A donor in a flat parabolic dot

The confinement has ω_x = 0.25 and ω_y = 0.5. In effective atomic units and without spin, H = ½p² + 0.03125x² + 0.125y² − 1/r. Enclose E, the lowest level with odd parity under x → −x and even parity under y → −y, in the 2D continuum.

Bounds, including intermediate ones, are rounded outwards (lower ones down, upper ones up), and each ε up to which W ≥ 0 is proved is rounded down. Gaps and percentages come from the printed numbers.

Expanded, H = H₀ − 1/r with H₀ = ½p² + 0.03125x² + 0.125y². Its normal modes have Ω = 0.25 along x, with one quantum of 0.25 for the odd parity; Ω = 0.5 along y. So its spectrum in the sector starts at E₀ = 0.625.

Dropping the harmonic terms leaves the Coulomb level n = 3/2, so E ≥ −2/9. Giving 0.32p² to the attraction puts its level n = 3/2 at −(2/9)/0.64. Then H₀ − 0.32p² starts at 0.625·√0.36 ≥ 0.3750. Together, E ≥ 0.0277. From above, the trial function r e^(−λr) with n, abs(m) = 3/2, 1 has ⟨H⟩ = 0.5λ² − (2/3)λ + (35/128)/λ², and λ = 1.1 gives E ≤ 0.0977.

To prove E ≥ ε, show that H − ε has no negative eigenvalue. For a share t of the kinetic energy, write H − ε = [t(p² + λ²)/2 − 1/r] + W. The bracket is diagonal in the Sturmians, which are Coulomb functions with the common exponent λ and ⟨1/r⟩ = 1. Its entries are tλn − 1, with n = radial nodes + |m| + ½, so only the first few are negative. If W ≥ 0, then W ≥ WP(PWP)⁻¹PW for any projector P (Aronszajn), and with P on a few Sturmians that leaves a finite matrix. For one function φ, with w = ⟨s, Wφ⟩ on each Sturmian s, the determinant changes sign, so that one negative eigenvalue is lifted, if ⟨φ, Wφ⟩ + Σw²/(tλn − 1) < 0. Sturmians left out of a table have w = 0.

Take t = 0.472, λ = 1.3 and ε = 0.0546. Then H₀ − 0.236p² starts at 0.625·√0.528 ≥ 0.45414. That is at least ε + tλ²/2 = 0.45344, so W ≥ 0. For the single Sturmian φ with n, abs(m) = 3/2, 1,
  Wφ = [1.0296/r − 0.8996 + 0.03125x² + 0.125y²]φ.
The table has each operator's element between s and φ at λ = 1. By scaling, w is their sum with the weights −0.8996/1.3 = −0.692, 0.03125/1.3³ ≈ 0.014224 and 0.125/1.3³ ≈ 0.056896, plus 1.0296 for s = φ.
s (n, abs(m)) | overlap | x² | y² | w | tλn − 1 | w²/(tλn − 1)
3/2, 1 | 3/2 | 45/8 | 15/8 | 0.17829 | −0.0796 | −0.39934
5/2, 1 | −√3/2 | −45√3/8 | −15√3/8 | 0.27593 | 0.534 | 0.14258
7/2, 1 | 0 | 45√6/16 | 15√6/16 | 0.22865 | 1.1476 | 0.045557
7/2, 3 | 0 | 21√10/16 | −21√10/16 | −0.17711 | 1.1476 | 0.027334
9/2, 1 | 0 | −9√10/16 | −3√10/16 | −0.059037 | 1.7612 | 0.0019790
9/2, 3 | 0 | −3√70/16 | 3√70/16 | 0.066941 | 1.7612 | 0.0025443
The last column and ⟨φ, Wφ⟩ = 0.17829 add up to −0.0011 < 0. That lifts the bracket's only negative entry, so E ≥ 0.0546.

A mixture φ = Σ c·s does better, at t = 0.47, λ = 1.3 and ε = 0.056. Then H₀ − 0.235p² starts at 0.625·√0.53 ≥ 0.45500. That covers ε + tλ²/2 = 0.45315. With ⟨X⟩ for ⟨s, Xφ⟩ at λ = 1.3,
  w = ⟨s, Wφ⟩ = 0.689·n·c − 0.901⟨1⟩ + 0.03125⟨x²⟩ + 0.125⟨y²⟩.
s (n, abs(m)) | c | ⟨1⟩ | ⟨x²⟩ | ⟨y²⟩ | w | tλn − 1 | w²/(tλn − 1)
3/2, 1 | 20 | 24.409 | 56.940 | 18.980 | 2.829 | −0.0835 | −95.85
5/2, 1 | −2 | −16.082 | −98.001 | −32.667 | 3.899 | 0.5275 | 28.82
7/2, 1 | −1 | −0.5166 | 59.46 | 19.82 | 2.390 | 1.1385 | 5.017
7/2, 3 | 0 | 0 | 40.98 | −40.98 | −3.842 | 1.1385 | 12.97
9/2, 1 | 0 | 1.490 | 3.839 | 1.280 | −1.063 | 1.7495 | 0.6459
9/2, 3 | 0 | 0 | −10.424 | 10.424 | 0.9773 | 1.7495 | 0.5459
11/2, 1 | 0 | 0 | −17.28 | −5.760 | −1.260 | 2.3605 | 0.6726
11/2, 3 | 0 | 0 | −7.779 | 7.779 | 0.7293 | 2.3605 | 0.23
13/2, 1 | 0 | 0 | 4.790 | 1.597 | 0.3493 | 2.9715 | 0.041
13/2, 3 | 0 | 0 | 3.029 | −3.029 | −0.2840 | 2.9715 | 0.027
Here Σ cw = 46.39 and the last column sums to −46.88. Their total is negative, so E ≥ 0.056.

Now P takes all Sturmians with n ≤ N. The upper bound is Rayleigh–Ritz's in the same shells, with its own λ, and both are checked in interval arithmetic.
N | functions | λ | t | lower | upper | gap/binding | seconds, given λ
3/2 | 1 | 1.3 | 0.472 | 0.0548 | 0.098 | 0.076 | 0.01
5/2 | 2 | 1.7 | 0.3184 | 0.0557 | 0.076 | 0.036 | 0.01
7/2 | 4 | 1.4 | 0.4247 | 0.05771 | 0.0612 | 0.0062 | 0.01
11/2 | 9 | 1.4 | 0.4246 | 0.057943 | 0.05821 | 4.7e-4 | 0.02
15/2 | 16 | 2 | 0.2429 | 0.0579917 | 0.058010 | 3.2e-5 | 0.02
21/2 | 30 | 2.5 | 0.1642 | 0.05799794 | 0.05799863 | 1.2e-6 | 0.02
29/2 | 56 | 2.5 | 0.16 | 0.0579985194 | 0.0579985212 | 3.2e-9 | 0.01
The binding energy obeys 0.5670014788 ≤ E₀ − E ≤ 0.5670014806, and relative gaps use its lower end. The earlier lower bounds fall short of the best upper one by 49% (free atom), 5.3% (shared kinetic energy), 0.60% (one-function projection) and 0.35% (mixture). For a host like InP (mass 0.08, permittivity 12.5) the energy unit is 13.9 meV, so this level lies about 7.88 meV below E₀.

Perturbation theory from −2/9 adds 315/512 at first order, and −2.704 (|m| = 1) and −0.6296 (|m| = 3) at second order. Its total, −2.94, is below the best lower bound by 529% of the binding energy.

Keeping only the lowest angular momenta, at N = 15/2 and the same λ, with t searched afresh:
max abs(m) | its weight in ψ at N = 29/2 (uncertified) | lower | upper
1 | 0.9884 | 0.0570 | 0.071
3 | 0.0114 | 0.057985 | 0.05837
5 | 1.9e-4 | 0.0579916 | 0.058019

At N = 15/2 and λ = 2, a small t leaves more Sturmians with tλn < 1, and a large t makes W ≥ 0 fail sooner:
t | 1/(tλ) | W ≥ 0 is proved up to ε = | lower
0.02 | 25.0 | 0.5787 | none found
0.06 | 8.33 | 0.4859 | −1.1
0.1 | 5.00 | 0.3929 | 0.05773
0.2429 | 2.06 | 0.0580 | 0.0579917
0.48 | 1.04 | −0.5094 | −0.510

The best Ritz function's moments (uncertified), with the first trial's in brackets, are ⟨1/r⟩ ≈ 0.674 (0.733), ⟨x²⟩ ≈ 3.29 (3.10) and ⟨y²⟩ ≈ 0.757 (1.03).

Other levels, bounded the same way:
sector | level | lower | upper | level − E ≥ | ≤
even in x, even in y | 1 | −1.97169 | −1.97168 | −2.02969 | −2.02967
even in x, odd in y | 1 | 0.21908 | 0.21910 | 0.16108 | 0.16111
odd in x, odd in y | 1 | 0.70779 | 0.70781 | 0.64979 | 0.64982

Varying a factor on the confining frequencies:
factor | E₀ | binding at least | at most
0.3 | 0.1875 | 0.36629 | 0.36631
0.7 | 0.4375 | 0.49253 | 0.49254
1 | 0.625 | 0.56700 | 0.56701
1.4 | 0.875 | 0.65177 | 0.65178